A two-dimensional donor in a quarter disc with a Neumann wall: Temple and Lehmann bounds

In effective atomic units, H = −½∇² − 2/r acts in the 2D continuum region r < 4, 0 < φ < π/2, with ∂ψ/∂r = 0 at r = 4 and ψ = 0 on the flat part of the boundary. Enclose E, the second level with the angular factor sin 2φ. Levels are counted within that sector.

Bounds, including intermediate ones, are rounded outwards (lower ones down, upper ones up). Gaps and percentages come from the printed numbers.

If E < ρ ≤ E₃, the third level, then (H − E)(H − ρ) ≥ 0. That gives Temple's E ≥ ⟨H⟩ − variance/(ρ − ⟨H⟩) whenever ⟨H⟩ < ρ. A polynomial with two nodes whose local energy Hψ/ψ is proved to exceed 1.9 shows that E₃ does too. Take ρ = 1.9.

The angular factor is an eigenfunction of the angular Laplacian with eigenvalue −4. Put r = 4x and write the radial function as r² f(x). On 0 < x < 1,
  Hf = [−x f″ − 5f′ − 16f]/(32x).
The measure is x⁵ dx, and f needs f′(1) = −2f(1). The first three basis functions are
  f₁ = 3 − 2x,  Hf₁ = −(19/16)/x + 1
  f₂ = 4x − 3x²,  Hf₂ = −(5/8)/x − 7/8 + (3/2)x
  f₃ = 5x² − 4x³,  Hf₃ = −15/8 + (1/8)x + 2x²
i, j | ⟨fᵢ, fⱼ⟩ | ⟨fᵢ, Hfⱼ⟩ | ⟨Hfᵢ, Hfⱼ⟩
1, 1 | 2/7 | −43/420 | 679/15360
1, 2 | 43/168 | −29/336 | 2147/53760
2, 2 | 7/30 | −95/1344 | 29/768
1, 3 | 83/360 | −149/2016 | 197/5376
2, 3 | 211/990 | −1181/20160 | 33/896
3, 3 | 13/66 | −1469/31680 | 6287/161280

The 2×2 secular equation 815ε² − 69ε − 150 = 0 has roots −0.38876 and 0.47343 (rounded up), so E ≤ 0.47343. Lehmann's vector, which maximizes the Temple bound, is near
  f = 7f₁ − 8f₂ = 21 − 46x + 24x²,
  Hf = −(53/16)/x + 14 − 12x,
with ⟨H⟩ = 53/112 ≈ 0.473 and variance 0.1879. Subtracting 0.1879/1.427 ≈ 0.132 gives E ≥ 0.341.
The 3×3 secular equation ε³ − 2.11584ε² − 0.180649ε + 0.315640 ≈ 0 has roots −0.39256, 0.37730 and 2.1312 (rounded up), so E ≤ 0.37730. Lehmann's vector is near
  f = 14f₁ − 24f₂ + 9f₃ = 42 − 124x + 117x² − 36x³,
  Hf = −(13/8)/x + 145/8 − (279/8)x + 18x²,
with ⟨H⟩ = 10735/28224 ≈ 0.380350 and variance 0.0072834. Subtracting 0.0072834/1.5197 ≈ 0.004793 gives E ≥ 0.37555.

More polynomials close the gap, which is given relative to Δ = E₃ − E ≈ 1.53:
functions | Ritz upper | Temple with Ritz's vector | Lehmann lower | gap/Δ | seconds
2 | 0.48 | 0.34 | 0.34 | 0.092 | 0.003
3 | 0.3773 | 0.3728 | 0.3757 | 0.0010 | 0.003
4 | 0.375946 | 0.375871 | 0.375921 | 1.6e-5 | 0.004
5 | 0.3759327 | 0.3759233 | 0.3759306 | 1.4e-6 | 0.005
7 | 0.3759316258 | 0.3759316240 | 0.3759316245 | 8.5e-10 | 0.008

At ρ = 1.9, raising the lower bound from 0.3757 to 0.3759316245 closes 14% of the 3-function gap.

Local-energy bounds on the same level with ∂ψ/∂r = −σψ at r = 4:
σ | lower | upper
0 | 0.3759 | 0.3760
0.2 | 0.4357 | 0.4358
2 | 0.7734 | 0.7735
∞ (ψ = 0) | 1.0880 | 1.0881